Ising model on the stacked triangular lattice, with J₁, J₂, J₃ and J₄

The infinite stacked triangular lattice consists of the integer points (x, y, z), with metric R² = x² + xy + y² + 2z². Each site has a spin σ = ±1, and H = Σ J σᵢσⱼ, counting each pair once, with couplings labelled by symmetry class.

class | R² | example | pairs per site
1 | 1 | (0,0,0) to (1,0,0) | 3
2 | 2 | (0,0,0) to (0,0,1) | 1
3 | 3 | (0,0,0) to (1,0,1), Δz = ±1 | 6
4 | 4 | (0,0,0) to (2,0,0) | 3

Bound the ground-state energy per site, E₀, for (J₁, J₂, J₃, J₄) = (4, 2, 1, 1), (3, −1, −1, 1), (2, −1, 1, −1), (3, 1, −1, 1) and (3, −1, 1, 1).

With spatial averages C = ⟨σᵢσⱼ⟩, the energy per site is E = 3J₁C₁ + J₂C₂ + 6J₃C₃ + 3J₄C₄. An inequality that holds in every state of a small cluster can be averaged over all the cluster's symmetry images. That makes it a linear constraint on these moments in any configuration, periodic or not. Below, a, b, c, … are the values on a cluster's sites, in order, and brackets give the classes of their pairs. Each step adds a constraint that the last optimum violates, and minimizes E again. The steps were picked from a wider search, with the final certificate known.

For (4, 2, 1, 1), E = 12C₁ + 2C₂ + 6C₃ + 3C₄. Term by term, E ≥ −23 at the moments (C₁, C₂, C₃, C₄) = (−1, −1, −1, −1).
On the equilateral triangle a (0,0,0), b (1,0,0), c (0,1,0) [all pairs in class 1], ⟨(a+b+c)²⟩ = 3 + 6C₁ ≥ 1, as the sum is odd, so L₁ = 1 + 3C₁ ≥ 0. It was −2 at the last optimum; now linear programming gives E ≥ −15 at (−1/3, −1, −1, −1).
On the triangle a (0,0,0), b (0,1,0), c (1,0,1) [ab in class 1; ac, bc in 3], (a+b+c)² ≥ 1 gives L₂ = 1 + C₁ + 2C₃ ≥ 0. It was −4/3; now E ≥ −11 at (−1/3, −1, −1/3, −1).
On (0,0,0), (2,0,0), (0,2,0) [all pairs in class 4], (a+b+c)² ≥ 1 gives L₃ = 1 + 3C₄ ≥ 0. It was −2; now E ≥ −9 at (−1/3, −1, −1/3, −1/3).
On (0,0,0), (1,0,0), (0,0,1) [ab in 1; ac in 2; bc in 3], (a+b+c)² ≥ 1 gives L₄ = 1 + C₁ + C₂ + C₃ ≥ 0. It was −2/3; now E ≥ −23/3 at (−1/3, −1/3, −1/3, −1/3).
On a (0,0,0), b (1,0,0), c (0,1,0), d (0,0,1), e (1,0,1) [ab, ac, bc, de in 1; ad, be in 2; ae, bd, cd, ce in 3], ⟨(a+b+c+d+e)²⟩ = 5 + 8C₁ + 4C₂ + 8C₃ ≥ 1, so L₅ = 1 + 2C₁ + C₂ + 2C₃ ≥ 0. It was −2/3; now E ≥ −19/3 at (−1/3, 1/3, −1/3, −1/3).
The certificate is E + 19/3 = (7/3)L₁ + L₂ + L₃ + 2L₅, in which no term is negative. From above, a search of periodic cells suggests σ = −1 only where 2x − 2y + 3z ≡ 0, 1, 4 mod 6 (6-site cell). Per cell 12 of 18, 2 of 6, 24 of 36 and 12 of 18 pairs are antiparallel, which matches the optimum, so E₀ = −19/3.
Relative to the ordering energy (a uniformly random configuration’s energy minus this one’s), 19/3, the gap went 263%, 137%, 74%, 42%, 21%, 0, and dropping one constraint reopens it to 74% (L₁), 11% (L₂), 32% (L₃) or 21% (L₅). For general couplings the multipliers are (3J₁ − J₂ − 3J₃)/3 on L₁, 3J₃ − J₂ on L₂, J₄ on L₃ and J₂ on L₅. Varying J₂ alone, the proof holds for 0 ≤ J₂ ≤ 3. Below 0 the structure is beaten by σ = −1 only where x − y ≡ 0 mod 3 (3-site cell), with moments (−1/3, 1, −1/3, −1/3). Above 3 it is beaten by σ = −1 only where 2x + y + 2z ≡ 0, 1 mod 4 (4-site cell), with moments (−1/3, −1, 1/3, −1/3).

For (3, −1, −1, 1), E = 9C₁ − C₂ − 6C₃ + 3C₄. With L₁ to L₅, E ≥ −11 at (−1/3, 1, 1, −1/3).
On (0,0,0), (2,0,0), (1,0,1) [ac, bc in 3; ab in 4], (a+b−c)² ≥ 1 gives L₆ = 1 − 2C₃ + C₄ ≥ 0. It was −4/3; now E ≥ −7 at (−1/3, 1, 1, 1).
On the sites of L₄, (a+b−c)² ≥ 1 gives L₇ = 1 + C₁ − C₂ − C₃ ≥ 0. It was −4/3; now E ≥ −19/3 at (−1/3, 1/3, 1/3, −1/3).
On the sites of L₅, ⟨(a+b+c−d−e)²⟩ = 5 + 8C₁ − 4C₂ − 8C₃ ≥ 1, so L₈ = 1 + 2C₁ − C₂ − 2C₃ ≥ 0. It was −2/3; now E ≥ −17/3 at (−1/3, −1/3, 1/3, −1/3).
The certificate is E + 17/3 = (7/3)L₁ + (1/3)L₃ + 2L₆ + L₈. Take σ = +1 only where x − y − z ≡ 0 mod 3 (3-site cell). Per cell 6 of 9, 2 of 3, 6 of 18 and 6 of 9 pairs are antiparallel, which matches the optimum, so E₀ = −17/3.
Relative to the ordering energy, 17/3, the gap went 94%, 24%, 12%, 0, and dropping one constraint reopens it to 21% (L₁), 12% (L₃), 24% (L₆) or 12% (L₈). As C₂ = −1/3 + (2/3)L₁ − (1/3)L₃ + L₆ − L₈, any configuration within ε of E₀ has −1/3 − ε ≤ C₂ ≤ −1/3 + (1/2)ε.

For (2, −1, 1, −1), E = 6C₁ − C₂ + 6C₃ − 3C₄. With L₁ to L₈, E ≥ −8 at (−1/3, 1, −1/3, 1).
The certificate is E + 8 = L₁ + 3L₂ + (1 − C₂) + 3(1 − C₄). Take σ = −1 only where y ≡ 0 mod 2 (2-site cell). Per cell 4 of 6, 0 of 2, 8 of 12 and 0 of 6 pairs are antiparallel, which matches the optimum, so E₀ = −8.
Relative to the ordering energy, 8, dropping one constraint reopens the gap to 25% (L₂). Dropping just L₁ costs nothing. The simpler choice of σ = +1 everywhere has moments (1, 1, 1, 1), so the certificate's nonzero terms are L₁ = 4 and L₂ = 4, and it lies 4 + 3·4 = 16 above the lower bound.

For (3, 1, −1, 1), E = 9C₁ + C₂ − 6C₃ + 3C₄. With L₁ to L₈, E ≥ −7 at (−1/3, −1, 2/3, 1/3).
The certificate is E + 7 = 3L₁ + 3L₆ + (1 + C₂). Take σ = −1 only where 2x + y + 2z ≡ 0, 1 mod 4 (4-site cell). Per cell 8 of 12, 4 of 4, 8 of 24 and 8 of 12 pairs are antiparallel, and the moments are (−1/3, −1, 1/3, −1/3), so E₀ = −7.
Relative to the ordering energy, 7, dropping one constraint reopens the gap to 21% (L₁) or 29% (L₆). The simpler choice of σ = +1 only where x − y − z ≡ 0 mod 3 (3-site cell) has moments (−1/3, −1/3, 1/3, −1/3), so the certificate's nonzero term is 1 + C₂ = 2/3, and it lies 2/3 above the lower bound.

For (3, −1, 1, 1), E = 9C₁ − C₂ + 6C₃ + 3C₄. With L₁ to L₈, E ≥ −7 at (−1/3, 1, −1/3, −1/3).
The certificate is E + 7 = 2L₁ + 3L₂ + L₃ + (1 − C₂). Take σ = −1 only where x − y ≡ 0 mod 3 (3-site cell). Per cell 6 of 9, 0 of 3, 12 of 18 and 6 of 9 pairs are antiparallel, which matches the optimum, so E₀ = −7.
Relative to the ordering energy, 7, dropping one constraint reopens the gap to 7.1% (L₁), 29% (L₂) or 29% (L₃). For general couplings the multipliers are J₁ − J₃ on L₁, 3J₃ on L₂, J₄ on L₃ and −J₂ on (1 − C₂). Varying J₂ alone, the proof holds for J₂ ≤ 0. Above 0 the structure is beaten by σ = −1 only where 2x − 2y + 3z ≡ 0, 1, 4 mod 6 (6-site cell), with moments (−1/3, 1/3, −1/3, −1/3).

The searches whose results were kept took 0.01 s, with candidate clusters and inequalities already listed.